Bounds on the magnetization curve of the spin-1/2 Heisenberg antiferromagnet on the stacked prismatic pentagonal lattice, J = (1/2, 3/4, 1/4, 2/3, 1)

Spins 1/2 sit on the infinite stacked prismatic pentagonal lattice (identical layers directly above each other). Its 3D cell has three sites (A, B1, B2), and B2(−1,0,0) is B2 shifted by (−1,0,0) cells. Each cell's eight bonds form five symmetry classes:
class 1, J₁ = 1/2: B1–B2, B1–B2(−1,0,0) (in a layer, making chains)
class 2, J₂ = 3/4: A–B1, A–B2(0,−1,0) (in a layer, making three-site paths)
class 3, J₃ = 1/4: A–A(1,0,0) (in a layer, making chains)
class 4, J₄ = 2/3: B1–B1(0,0,1), B2–B2(0,0,1) (between layers, making chains)
class 5, J₅ = 1: A–A(0,0,1) (between layers, making chains)
H = Σ J Sᵢ·Sⱼ − h Σ Sᶻᵢ counts each bond once, with ħ = 1. Bound the ground-state energy per site e at every h ≥ 0, and the field h* at which all spins become polarized.

Decimal bounds and ranges are rounded outwards (lower ends down, upper ends up). Gaps and the trial energy's size come from the rounded bounds.

Let c₁, c₂, c₃, c₄, c₅ be the mean of ⟨S·S⟩ over each class, and m that of ⟨Sᶻ⟩, which by site letter is m = (1/3)m(A) + (2/3)m(B). Then e = (1/3)c₁ + (1/2)c₂ + (1/12)c₃ + (4/9)c₄ + (1/3)c₅ − hm. A piece with total spin T has Tᶻ ≤ T, so any rising line under its levels, plotted against T, is an operator inequality in Tᶻ. Averaged over the piece's symmetry copies, it holds for these means in any state. S₁, S₂, … are a piece's spins as listed, and a sum of spins shares its letter with its quantum number.

The bond B1–B2 has levels −3/4, 1/4 at T = 0, 1, so c₁ ≥ max[−3/4, 2m(B) − 3/4].
The bond A–B1 likewise gives c₂ ≥ max[−3/4, m(A) + m(B) − 3/4].
The bond A–A(1,0,0) likewise gives c₃ ≥ max[−3/4, 2m(A) − 3/4].
The bond B1–B1(0,0,1) likewise gives c₄ ≥ max[−3/4, 2m(B) − 3/4].
The bond A–A(0,0,1) likewise gives c₅ ≥ max[−3/4, 2m(A) − 3/4].
(a) On the square {A, B1(0,0,1), B1, A(0,0,1)} (opposite corners first), K = S₁+S₂, L = S₃+S₄ and T = K+L give K·L = (1/2)T(T+1) − (1/2)L(L+1) − (1/2)K(K+1). Its lowest level for each T is −2, −1, 1 at T = 0, 1, 2, and Tᶻ averages to 2m(A) + 2m(B). So
  2c₂ + c₄ + c₅ ≥ max[−2, 2m(A) + 2m(B) − 2, 4m(A) + 4m(B) − 3].
(b) On the five-arm star {B1, A, B2, B1(0,0,1), B1(0,0,−1), B2(−1,0,0)}, K = S₂+…+S₆ and T = S₁+K give S₁·K = (1/2)T(T+1) − (1/2)K(K+1) − 3/8. Its lowest level for each T is −3/4, −5/4, −7/4, 5/4 at T = 0, 1, 2, 3, and Tᶻ averages to m(A) + 5m(B). So
  2c₁ + c₂ + 2c₄ ≥ max[−7/4, 3m(A) + 15m(B) − 31/4].
(c) On the six-arm star {A, B1, A(1,0,0), A(−1,0,0), A(0,0,1), A(0,0,−1), B2(0,−1,0)}, K = S₂+…+S₇ and T = S₁+K give S₁·K = (1/2)T(T+1) − (1/2)K(K+1) − 3/8. Its lowest level for each T is −1, −3/2, −2, 3/2 at T = 1/2, 3/2, 5/2, 7/2, and Tᶻ averages to 5m(A) + 2m(B). So
  2c₂ + 2c₃ + 2c₅ ≥ max[−2, (35/2)m(A) + 7m(B) − 43/4].
(d) On the four-arm star {A, B1, A(0,0,1), A(0,0,−1), B2(0,−1,0)}, K = S₂+S₃+S₄+S₅ and T = S₁+K give S₁·K = (1/2)T(T+1) − (1/2)K(K+1) − 3/8. Its lowest level for each T is −1, −3/2, 1 at T = 1/2, 3/2, 5/2, and Tᶻ averages to 3m(A) + 2m(B). So
  2c₂ + 2c₅ ≥ max[−3/2, (15/2)m(A) + 5m(B) − 21/4].

Minimizing e under these, with c₁ ≤ 1/4, c₂ ≤ 1/4, c₃ ≤ 1/4, c₄ ≤ 1/4, c₅ ≤ 1/4, |m(A)| ≤ 1/2 and |m(B)| ≤ 1/2, gives a broken line:
h | optimal c₁, c₂, c₃, c₄, c₅ | optimal m(A), m(B) | e ≥
0 to 1/3 | 0, −1/4, −1/4, −3/4, −1/2 | 1/8, 0 | −31/48 − (1/24)h
1/3 to 3/2 | −3/8, −1/4, −1/4, −3/8, −1/2 | 1/8, 3/16 | −29/48 − (1/6)h
3/2 to 7/3 | −3/8, −1/4, −3/8, −3/8, −3/8 | 3/16, 3/16 | −55/96 − (3/16)h
7/3 to 161/54 | −1/8, −1/4, −3/8, −1/8, −3/8 | 3/16, 5/16 | −109/288 − (13/48)h
161/54 to 4 | 1/4, −1/10, −9/20, 1/4, −9/20 | 3/20, 1/2 | −31/720 − (23/60)h
above 4 | 1/4, 1/4, 1/4, 1/4, 1/4 | 1/2, 1/2 | 61/144 − (1/2)h
As e is concave in h, and its slope is at least −1/2, only the corners need proof, each by a positive combination of the inequalities. For example:
  h = 0: e = (1/9)c₄ + (1/6)(2c₁ + c₂ + 2c₄) + (1/12)(c₂ + c₃ + c₅) + (1/4)(c₂ + c₅) ≥ −1/12 − 7/24 − 1/12 − 3/16 = −31/48
  h = 7/3: e = (1/3)(c₁ − 2m(B)) + (5/72)(c₃ − 2m(A)) + (29/144)(c₄ − 2m(B)) + (11/144)(c₅ − 2m(A)) + (35/144)(2c₂ + c₄ + c₅ − 2m(A) − 2m(B)) + (1/72)(c₂ + c₃ + c₅) ≥ −1/4 − 5/96 − 29/192 − 11/192 − 35/72 − 1/72 = −97/96
  h = 4: e = (11/18)(−m(B)) + (1/3)(c₁ − 2m(B)) + (1/2)(c₂ − m(A) − m(B)) + (1/12)(c₃ − 2m(A)) + (4/9)(c₄ − 2m(B)) + (1/3)(c₅ − 2m(A)) ≥ −11/36 − 1/4 − 3/8 − 1/16 − 1/3 − 1/4 = −227/144

Trial states give upper bounds. In the cone state the spins have azimuth 0° at A, 180° at B1, 0° at B2, advancing by 0°, 180° and 180° per cell along the axes, and one polar angle θ. So e ≤ −(55/144) sin²θ + (61/144) cos²θ − (1/2)h cos θ, which is least at cos θ = (9/29)h, up to 1.
State 1 has all spins up: c₁ = 1/4, c₂ = 1/4, c₃ = 1/4, c₄ = 1/4, c₅ = 1/4 and m = 1/2, so e ≤ 61/144 − (1/2)h.

The pieces are added one at a time below. Gaps are relative to 0.381, the size of the trial energy at h = 0. The last column is what the inequalities allow once e is at most the trial energy, before that is rounded.
h | e ≥ from bonds | with (a) | with (b) | with (c) | with (d) | e ≤ | gap | m over its saturated value
0 | −1.271 | −1.021 | −0.827 | −0.716 | −0.646 | −0.381 (cone) | 70% | ≤ 0.54
1 | −1.271 | −1.021 | −0.867 | −0.792 | −0.771 | −0.459 (cone) | 82% | ≤ 0.74
2 | −1.271 | −1.021 | −0.980 | −0.948 | −0.948 | −0.692 (cone) | 67% | 0.04 to 0.89
3 | −1.271 | −1.244 | −1.244 | −1.194 | −1.194 | −1.080 (cone) | 30% | 0.31 to 1.00

Above h = 4 the lower bound equals the polarized state's energy, so h* ≤ 4. The cone is lower than that state up to h = 29/9. Small tilts εu, with u = 3, −1, −1 on A, B1, B2 and reversed with each step along the first or third axis, do better. As Σ(uᵢ − uⱼ)² is 4, 32, 36, 8 and 36 by class, they change a cell's energy by ε²/2 times hΣSᵢuᵢ² − ΣJSᵢSⱼ(uᵢ − uⱼ)² = (11/2)h − 229/12, which is negative for h < 229/66. So 3.469 ≤ h* ≤ 4.000.